Heisenberg triangular-lattice fragment of four spins with a mode that stretches one bond and shortens another

With Pauli matrices X, Y, Z, and no cut-off on the quanta, whose energy is the unit,
H = h + a†a + gV(a + a†), g = 0.4,
h = 0.25(X₁X₂ + Y₁Y₂ + Z₁Z₂ + X₁X₃ + Y₁Y₃ + Z₁Z₃ + X₂X₃ + Y₂Y₃ + Z₂Z₃ + X₂X₄ + Y₂Y₄ + Z₂Z₄ + X₃X₄ + Y₃Y₄ + Z₃Z₄),
V = −X₂X₃ − Y₂Y₃ − Z₂Z₃ + X₂X₄ + Y₂Y₄ + Z₂Z₄.
Enclose the lowest energy E.

Bounds, which may include a small safety margin, are rounded outwards (lower ones down, upper ones up). Gaps come from the printed numbers.

h has the lowest level −1.750. With |A|² = A†A, dropping |a + gV|² leaves h − 0.16V² ≥ −3.670, where
V² = 6 − 2(X₂X₃ + Y₂Y₃ + Z₂Z₃ + X₂X₄ + Y₂Y₄ + Z₂Z₄ + X₃X₄ + Y₃Y₄ + Z₃Z₄).
The bound ignores the commutators
C = [h, V] = −0.5i(X₁Y₂Z₄ − X₁Z₂Y₄ − Y₁X₂Z₄ + Y₁Z₂X₄ + Z₁X₂Y₄ − Z₁Y₂X₄),
D = [V, C] = −2(X₁X₂ + Y₁Y₂ + Z₁Z₂ − X₁X₄ − Y₁Y₄ − Z₁Z₄) + X₁X₂Y₃Y₄ + X₁X₂Z₃Z₄ − X₁Y₂X₃Y₄ − X₁Z₂X₃Z₄ − Y₁X₂Y₃X₄ + Y₁Y₂X₃X₄ + Y₁Y₂Z₃Z₄ − Y₁Z₂Y₃Z₄ − Z₁X₂Z₃X₄ − Z₁Y₂Z₃Y₄ + Z₁Z₂X₃X₄ + Z₁Z₂Y₃Y₄,
C†C = 1.5 − 0.5(X₁X₂ + Y₁Y₂ + Z₁Z₂ + X₁X₄ + Y₁Y₄ + Z₁Z₄ + X₂X₄ + Y₂Y₄ + Z₂Z₄).

Eigenstates have ⟨[H, Va]⟩ = ⟨(C − V)a − gV²⟩ = 0. Adding cg times this and its adjoint turns the square into |a + g(1 − c)V − gcC|², and leaves h − g²[(1 + c²)V² − c(1 − c)D + c²C†C]. Its lowest level, a lower bound on E for any c, is at least −3.647 at c = 0.03, −3.638 at 0.05, −3.634 at 0.1, −3.658 at 0.15 and −3.703 at 0.2 (near the best of eleven values tried, 10 ms in all). For c = 0.1 the operator is
h − 0.1616V² + 0.0144D − 0.0016C†C = −0.972 + 0.222(X₁X₂ + Y₁Y₂ + Z₁Z₂) + 0.25(X₁X₃ + Y₁Y₃ + Z₁Z₃) + 0.0296(X₁X₄ + Y₁Y₄ + Z₁Z₄) + 0.5732(X₂X₃ + Y₂Y₃ + Z₂Z₃ + X₃X₄ + Y₃Y₄ + Z₃Z₄) + 0.574(X₂X₄ + Y₂Y₄ + Z₂Z₄) + 0.0144(X₁X₂Y₃Y₄ + X₁X₂Z₃Z₄ − X₁Y₂X₃Y₄ − X₁Z₂X₃Z₄ − Y₁X₂Y₃X₄ + Y₁Y₂X₃X₄ + Y₁Y₂Z₃Z₄ − Y₁Z₂Y₃Z₄ − Z₁X₂Z₃X₄ − Z₁Y₂Z₃Y₄ + Z₁Z₂X₃X₄ + Z₁Z₂Y₃Y₄).

The adiabatic bound works with the coordinate q = (a + a†)/2 instead. The zero-point energy of an oscillator of frequency κ gives a†a ≥ (1 − κ²)q² − (1 − κ)/2, and what is left can be minimized at each q. The lowest level of h + 0.8qV is concave in q, so it lies above its chords, and its slope is at most 2.8 in size. At q = −1.6, −1.4, …, 1.6 it is at least −5.259, −4.706, −4.154, −3.602, −3.052, −2.505, −1.971, −1.528, −1.751, −2.269, −2.812, −3.361, −3.912, −4.465, −5.017, −5.571, −6.124. With κ = 0.15 the worst piece is −1.7 − 2.765q + 0.9775q² − 0.425, at q ≈ 1.414, so E ≥ −4.081. A finer and wider grid gives −4.080 at κ = 0.15, and a coherent state at q = 1.4 gives E ≤ −3.610.

Ritz gives −2.678 with 1 quantum, −3.140 with 2, −3.512 with 4 and −3.61037 with 8. From below, E ≥ x if every 16×16 pivot Fₙ = h + n − x − (n + 1)g²VFₙ₊₁⁻¹V is positive, where a completed square shows Fₙ ≥ n/2 for large n. With that and Ritz at 26 quanta, E is in [−3.6113201, −3.6113200] (50 ms). Relative to the shift from h's level (≈ 1.86) the gaps are 3.2% (square), 1.2% (commutator) and 25% (adiabatic).

uncertified means | h | V² | D | C†C
lowest level at c = 0 | −1.75 | 12.00 | 6.00 | 3.00
at c = 0.1 | −1.72 | 12.00 | 2.11 | 3.00
Ritz state, with ⟨a†a⟩ ≈ 1.9 | −1.70 | 12.00 | 0.80 | 3.00

As g varies, with the lower bounds on the left:
g | square | commutator (c) | adiabatic (κ) | E | coherent state
0.1 | −1.870 | −1.866 (0.15) | −2.103 (0.65) | [−1.857, −1.856] | −1.848
0.2 | −2.230 | −2.216 (0.1) | −2.575 (0.4) | [−2.193, −2.192] | −2.185
0.3 | −2.830 | −2.803 (0.1) | −3.220 (0.2) | [−2.778, −2.777] | −2.774
0.4 | −3.670 | −3.634 (0.1) | −4.080 (0.15) | [−3.612, −3.611] | −3.610
0.6 | −6.070 | −6.019 (0.05) | −6.493 (0.05) | [−6.007, −6.006] | −6.005
0.8 | −9.430 | −9.373 (0.03) | −9.860 (0.05) | [−9.366, −9.365] | −9.364